Quantum bond vibrations in a C₁₈H₁₂ skeleton with one five-membered ring, one six-membered ring and two seven-membered rings

In a Su–Schrieffer–Heeger model without Coulomb terms, 18 π electrons in all, each of spin ½, move on 18 carbon atoms, bonded along 1–2–3–4–5–6–7–1, 3–14–13–12–11–10–4, 5–8–9–10, 8–18–17–16–15–9. The one-electron matrix h has −t on each of the 21 bonds, and each t is the coordinate of its own untruncated oscillator, with the potential (t − 1)²/κ and the quantum ω. In units of an unstrained bond's hopping, κ = 1 and ω = 0.1. Enclose the ground energy E, counted from the free oscillators' zero-point energy.

Bounds are rounded outwards (lower ones down, upper ones up), and both terms of a bond's energy are rounded so as to lower it. The tables' gaps come from the printed numbers.

At t = 1, det(x + h) = (x⁸ + 2x⁷ − 6x⁶ − 11x⁵ + 11x⁴ + 17x³ − 7x² − 7x + 1)(x¹⁰ − 2x⁹ − 11x⁸ + 21x⁷ + 39x⁶ − 70x⁵ − 52x⁴ + 80x³ + 32x² − 27x − 9). The occupied Hückel levels are −2.552, −2.016, −1.789, −1.548, −1.320, −1.282, −0.857, −0.836, −0.131, which before rounding give −24.663. A Lewis structure that doubles 1–7, 2–3, 4–10, 5–6, 8–18, 9–15, 11–12, 13–14, 16–17, at t = 2, gives E ≤ −9·3 = −27.

At any geometry the electrons' energy is at least −tr|X|, with X = h − μ, and tr|X| ≤ tr(A + XA⁻¹X)/2 for every matrix A > 0. That is quadratic in the t's, so H lies above a set of softened harmonic oscillators. For μ = 0 and a diagonal A, each atom adds −A/2. A bond gains −ct², with c the mean of 1/A on its two atoms, and its ground energy is −c/(1 − κc) + (ω/2)(√(1 − κc) − 1).
A = 2.5, as in McClelland's bound, gives E ≥ −18·1.25 − 21(0.6667 + 0.0113) = −36.738. Better, take A = 2.4 on the twelve atoms with two bonds and 2.8 on the six atoms with three bonds:
nine bonds of type 2–2: c = 5/12, 1 − κc = 7/12, energy −0.7143 − 0.0119
six bonds of type 2–3: c = 65/168, 1 − κc = 103/168, energy −0.6311 − 0.0109
six bonds of type 3–3: c = 5/14, 1 − κc = 9/14, energy −0.5556 − 0.01
So E ≥ −(12·2.4 + 6·2.8)/2 − 9·0.7262 − 6·0.642 − 6·0.5656 = −36.5814.

From above, relaxing the bonds to t = 1 + κp, with p the bond order, moves the levels to −3.93, −3.22, −2.90, −2.48, −2.12, −2.06, −1.48, −1.29, −0.28, at an elastic cost of 7.459. From the unrounded levels, that determinant gives E ≤ −32.076, and mixing in states with one phonon and one electron–hole pair gives E ≤ −32.173 (50 ms). The unrounded levels' HOMO–LUMO gap goes from 0.451 to 0.841. The tables give upper minus lower bound relative to the upper bound's gain over Hückel, here 7.510. The choice A = |X|, with μ at the Fermi level, makes the inequality exact at one geometry. At the relaxed one its diagonal is 2.11, 2.07, 2.35, 2.31, 2.31, 2.08, 2.10, 2.42, 2.42, 2.31, 2.08, 2.10, 2.11, 2.07, 2.15, 2.19, 2.19, 2.15. The first two rows are worked above, and the last bound is a separate certificate with a full matrix A.
A | E ≥ | gap
a number | −36.738 | 61%
by number of bonds | −36.5814 | 59%
|X| with every t ≈ 1.59 | no bound: the oscillators are unstable | undefined
|X| at the relaxed geometry | no bound: the oscillators are unstable | undefined
optimized (60 ms) | −32.551 | 5.0%

The optimized A leaves frequencies of 0.24 to 0.80 times ω. Against the determinant it loses 0.475, 8.7% of that in the potential's minimum and 91.3% in zero-point energy, while the phonon admixture gains 0.097. Uncertified:
bonds | Hückel p | relaxed t | mean t in the lower bound
1–2, 13–14, 15–16, 17–18 | 0.71 | 1.76 | 1.72
1–7, 12–13 | 0.58 | 1.52 | 1.53
2–3, 3–14 | 0.52 | 1.49 | 1.50
3–4 | 0.54 | 1.58 | 1.52
4–5, 4–10 | 0.49 | 1.48 | 1.49
5–6, 10–11 | 0.56 | 1.53 | 1.53
5–8, 9–10 | 0.49 | 1.52 | 1.47
6–7, 11–12 | 0.69 | 1.74 | 1.71
8–9 | 0.52 | 1.53 | 1.53
8–18, 9–15 | 0.58 | 1.54 | 1.56
16–17 | 0.61 | 1.55 | 1.58

one change | range of relaxed t | E ≥, relaxed A | E ≥, optimized A | E ≤ | gap
ω = 0.03 | as above | unstable | −32.234 | −32.107 | 1.7%
ω = 0.3 | as above | unstable | −33.349 | −32.333 | 13%
ω = 0.5 | as above | unstable | −34.067 | −32.466 | 21%
ω = 1 | as above | unstable | −35.686 | −32.729 | 37%
κ = 0.1 | 1.05 to 1.07 | −25.462 | −25.461 | −25.416 | 6.0%
κ = 0.2 | 1.10 to 1.14 | −26.258 | −26.255 | −26.168 | 5.8%
κ = 0.3 | 1.15 to 1.22 | −27.052 | −27.046 | −26.919 | 5.6%
κ = 1.2 | 1.57 to 1.93 | unstable | −34.129 | −33.677 | 5.0%
κ = 1.5 | 1.47 to 2.35 | unstable | −36.521 | −35.959 | 5.0%